Effective mass along ∇z from the ground state's density, in a body-centred tetragonal lattice with space group I4mm

In the infinite continuum, H = −∇² + (∇²√ρ)/√ρ has ground state √ρ, where

ρ = 1 − 0.4 C₁ − 0.2 C₂
C₁ = cos x cos z + cos y cos z
C₂ = sin 2z

The coordinates are the phases of the reciprocal basis vectors, in which ∇² = ∂x² + ∂y² + 0.75∂z². For small k along ∇z the lowest band is φ|k|². Bound φ = m/m*, which is also a mean-field condensate's superfluid fraction at this density.

Bounds are rounded outwards (lower ones down, upper ones up). Percentages come from the printed numbers.

For periodic u, the state √ρ exp(iκ(z + u)) has energy κ²J, where J = ⟨ρ|∇(z + u)|²⟩ is a mean over the cell. The best u is exact to order κ², so φ = min J/0.75. Subdividing the cell proves 0.11 ≤ ρ ≤ 1.89, so φ ≥ 0.11. By Cauchy–Schwarz, any conserved current also gives a lower bound. A uniform one gives φ ≥ 1/⟨1/ρ⟩ ≥ 0.85, and straight streamlines (Leggett) the mean of each line's harmonic mean, φ ≥ 0.87. At fixed z, ρ averages to 1 − 0.2 sin 2z, so the best u(z) gives the harmonic mean of that, φ ≤ 0.980.

Any u has a residual r = ∇·ρ∇(z + u), and correcting it would lower J by exactly ⟨r (−∇·ρ∇)⁻¹ r⟩. Replacing ρ there by its extremes puts the minimum between J − R/0.11 and J − R/1.89, where R = ⟨r (−∇²)⁻¹ r⟩. These eight waves are needed, with −∇²f = tf:

wave | t | mean square
f₁ = cos x sin z + cos y sin z | 1.75 | 1/2
f₂ = cos 2z | 3 | 1/2
f₃ = cos x cos z + cos y cos z | 1.75 | 1/2
f₄ = sin 2z | 3 | 1/2
f₅ = cos x cos y sin 2z | 5 | 1/8
f₆ = cos 2x sin 2z + cos 2y sin 2z | 7 | 1/2
f₇ = cos x cos 3z + cos y cos 3z | 7.75 | 1/2
f₈ = sin 4z | 12 | 1/2

∇z·∇C₁ = −0.75 f₁ and ∇z·∇C₂ = 1.5 f₂. So u = 0 has r = 0.3 f₁ − 0.3 f₂ and R = 0.3²×(1/2)/1.75 + 0.3²×(1/2)/3 ≈ 0.04071, giving 0.506 ≤ φ ≤ 0.972, which gains nothing from below. Next vary u in f₁ and f₂.

−∇·(C₁∇f₁) = (3/4) f₄ + (5/2) f₅ + (7/8) f₆
−∇·(C₂∇f₁) = (1/8) f₃ − (13/8) f₇
−∇·(C₁∇f₂) = (3/4) f₃ + (9/4) f₇
−∇·(C₂∇f₂) = 3 f₈

With coefficients c₁ and c₂, J = 0.75 − 0.3 c₁ + 0.3 c₂ + 0.875 c₁² + 1.5 c₂². Near its minimum, u = 0.17 f₁ − 0.1 f₂ has J ≈ 0.7093 and
r = 0.0025 f₁ − 0.02575 f₃ + 0.051 f₄ + 0.17 f₅ + 0.0595 f₆ − 0.14525 f₇ − 0.06 f₈.
Then R ≈ 0.00311 (its largest parts being 44% from f₇, 23% from f₅ and 14% from f₄), so 0.908 ≤ φ ≤ 0.944. The best u has the symmetry of ∇z·∇ρ, and all such waves up to a cutoff give:

symmetrized waves in u | J/0.75 ≤ | φ ≥ | φ ≤ | width/(1 − φ) | time
5 with t ≤ 3 | 0.945 | 0.913 | 0.944 | 52% | 0.9 ms
14 with t ≤ 7.75 | 0.9411 | 0.9352 | 0.9408 | 9.3% | 0.8 ms
32 with t ≤ 15.75 | 0.9405 | 0.9385 | 0.9404 | 3.2% | 6 ms
72 with t ≤ 29 | 0.94012 | 0.93991 | 0.94011 | 0.33% | 2 ms
165 with t ≤ 53 | 0.940080 | 0.940058 | 0.940079 | 0.035% | 8 ms
367 with t ≤ 97.75 | 0.9400751 | 0.9400739 | 0.9400751 | 0.0020% | 22 ms

So 1.0637448 ≤ m*/m ≤ 1.0637462. Second order in ρ − 1 gives 1 − 0.04071/0.75, which is provably too high, by about 9.4% of 1 − φ. Along ∇x, φ lies in [0.9755, 0.9756], so that direction is lighter.

Changing the modulation gives:

ρ | second order | certified φ
1 − 0.2 C₁ − 0.1 C₂ | 0.9864 | [0.9861, 0.9862]
1 − 0.2 C₂ | 0.9800 | [0.9797, 0.9798]
1 − 0.4 C₁ | 0.9657 | [0.9633, 0.9634]